One electron in S₃O₃⁷¹⁺, with neighbouring nuclei 0.8 bohr apart

Nuclei of charges 16, 16, 16, 8, 8 and 8 are fixed on one triangle and then the other of a right prism with all edges 0.8 bohr. In atomic units and in the continuum, an electron has h = −∇²/2 − Σ Zₖ/rₖ. Bound its lowest level E.

Final and intermediate bounds are rounded outwards (lower ones down, upper ones up), with their coefficients rounded in the safe direction and distances between nuclei down. Gaps come from the printed bounds.

1. The united atom. With kinetic shares 2/9, 2/9, 2/9, 1/9, 1/9, 1/9, h is an average of atoms of charge 72, so E ≥ −72²/2 = −2592.

2. A ball around each nucleus. For any vector field F, −∇² ≥ div F − F². Take F outward, of size Z(1 − x²) with x = r/a, in disjoint balls of radius a, and zero outside. In a ball that leaves the potential −W, with W ≤ Z²(1 − x²)²/2 + 2Zx/a + Σ Zₖ/(dₖ − ax), summed over the other nuclei at distances dₖ. That sum is convex, so it lies below its chord. The resulting quartic is convex for x ≥ 0.6, and below that x² − x⁴/2 ≥ 0.82x². Outside the balls the attraction is harmonic, so it peaks on a surface, where it's below W. Hence E ≥ −max W.
Nuclei 1, 2 and 3, a = 0.4: the chord runs from 40/0.8 + 16/1.131 ≤ 64.15 to 40/0.4 + 16/0.731 ≤ 121.9, so
W ≤ 192.15 + 137.8x − 256x² + 128x⁴ ≤ max(192.15 + 137.8²/(4·209.92), 201.95) ≤ 214.8.
Nuclei 4, 5 and 6, a = 0.4: the chord runs from 32/0.8 + 32/1.131 ≤ 68.30 to 32/0.4 + 32/0.731 ≤ 123.8, so
W ≤ 100.3 + 95.5x − 64x² + 32x⁴ ≤ max(100.3 + 0.6·95.5 − 0.36·52.48, 163.8) = 163.8.
So E ≥ −214.8.

3. A trial state. Put e^(−s) at nucleus 1, with s = 16r. Its kinetic energy is (1/2)·16², and its potential is 16·v(s), with v = 1/s − (1/s + 1)e^(−2s).
Charge 16 at the centre: v = 1.
Charge 40 at distance 0.8: s = 12.8 and v ≥ 0.078124.
Charge 16 at distance 0.8√2: s ≤ 18.102 and v ≥ 0.055242.
So E ≤ (1/2)·16² − 16·(16 + 40·0.078124 + 16·0.055242) ≤ −192.1.

Result: −214.8 ≤ E ≤ −192.1. Relative to the trial state's total binding, 192.1, the gaps are 1249% (united atom) and 11.8% (balls). The nuclei repel by 1344/0.8 + 768/(0.8√2) ≥ 2358.8, so the total is at least 2144, above the −128 of separated nuclei.

Second case. Nuclei of charges 16, 16, 16, 8, 8 and 8 are fixed on one triangle and then the other of a right prism with all edges 2 bohr.

1. The united atom. As in the last case.

2. A ball around each nucleus.
Nuclei 1, 2 and 3, a = 1: the chord runs from 40/2 + 16/2.828 ≤ 25.66 to 40 + 16/1.828 ≤ 48.76, so
W ≤ 153.66 + 55.1x − 256x² + 128x⁴ ≤ max(153.66 + 55.1²/(4·209.92), 80.76) ≤ 157.3.
Nuclei 4, 5 and 6, a = 1: the chord runs from 32/2 + 32/2.828 ≤ 27.32 to 32 + 32/1.828 ≤ 49.51, so
W ≤ 59.32 + 38.19x − 64x² + 32x⁴ ≤ max(59.32 + 38.19²/(4·52.48), 65.51) ≤ 66.3.
So E ≥ −157.3.

3. A trial state. Put e^(−s) at nucleus 1, with s = 16r. Its kinetic energy is (1/2)·16², and its potential is 16·v(s), with v = 1/s − (1/s + 1)e^(−2s).
Charge 16 at the centre: v = 1.
Charge 40 at distance 2: s = 32 and v ≥ 0.031249.
Charge 16 at distance 2√2: s ≤ 45.255 and v ≥ 0.022097.
So E ≤ (1/2)·16² − 16·(16 + 40·0.031249 + 16·0.022097) ≤ −153.6.

Result: −157.3 ≤ E ≤ −153.6. Relative to the trial state's total binding, 153.6, the gaps are 1587.5% (united atom) and 2.4% (balls). The nuclei repel by 1344/2 + 768/(2√2) ≥ 943.5, so the total is at least 786.2, above the −128 of separated nuclei.

Third case. Nuclei of charges 16, 16, 16, 8, 8 and 8 are fixed on one triangle and then the other of a right prism with all edges 3 bohr.

1. The united atom. As in the last case.

2. A ball around each nucleus.
Nuclei 1, 2 and 3, a = 1.5: the chord runs from 40/3 + 16/4.242 ≤ 17.11 to 40/1.5 + 16/2.742 ≤ 32.51, so
W ≤ 145.11 + 36.74x − 256x² + 128x⁴ ≤ max(145.11 + 36.74²/(4·209.92), 53.85) ≤ 146.8.
Nuclei 4, 5 and 6, a = 1.5: the chord runs from 32/3 + 32/4.242 ≤ 18.22 to 32/1.5 + 32/2.742 ≤ 33.01, so
W ≤ 50.22 + 25.46x − 64x² + 32x⁴ ≤ max(50.22 + 25.46²/(4·52.48), 43.68) ≤ 53.4.
So E ≥ −146.8.

3. A trial state. Put e^(−s) at nucleus 1, with s = 16r. Its kinetic energy is (1/2)·16², and its potential is 16·v(s), with v = 1/s − (1/s + 1)e^(−2s).
Charge 16 at the centre: v = 1.
Charge 40 at distance 3: s = 48 and v ≥ 0.020833.
Charge 16 at distance 3√2: s ≤ 67.883 and v ≥ 0.014731.
So E ≤ (1/2)·16² − 16·(16 + 40·0.020833 + 16·0.014731) ≤ −145.1.

Result: −146.8 ≤ E ≤ −145.1. Relative to the trial state's total binding, 145.1, the gaps are 1686% (united atom) and 1.2% (balls). The nuclei repel by 1344/3 + 768/(3√2) ≥ 629.0, so the total is at least 482.2, above the −128 of separated nuclei.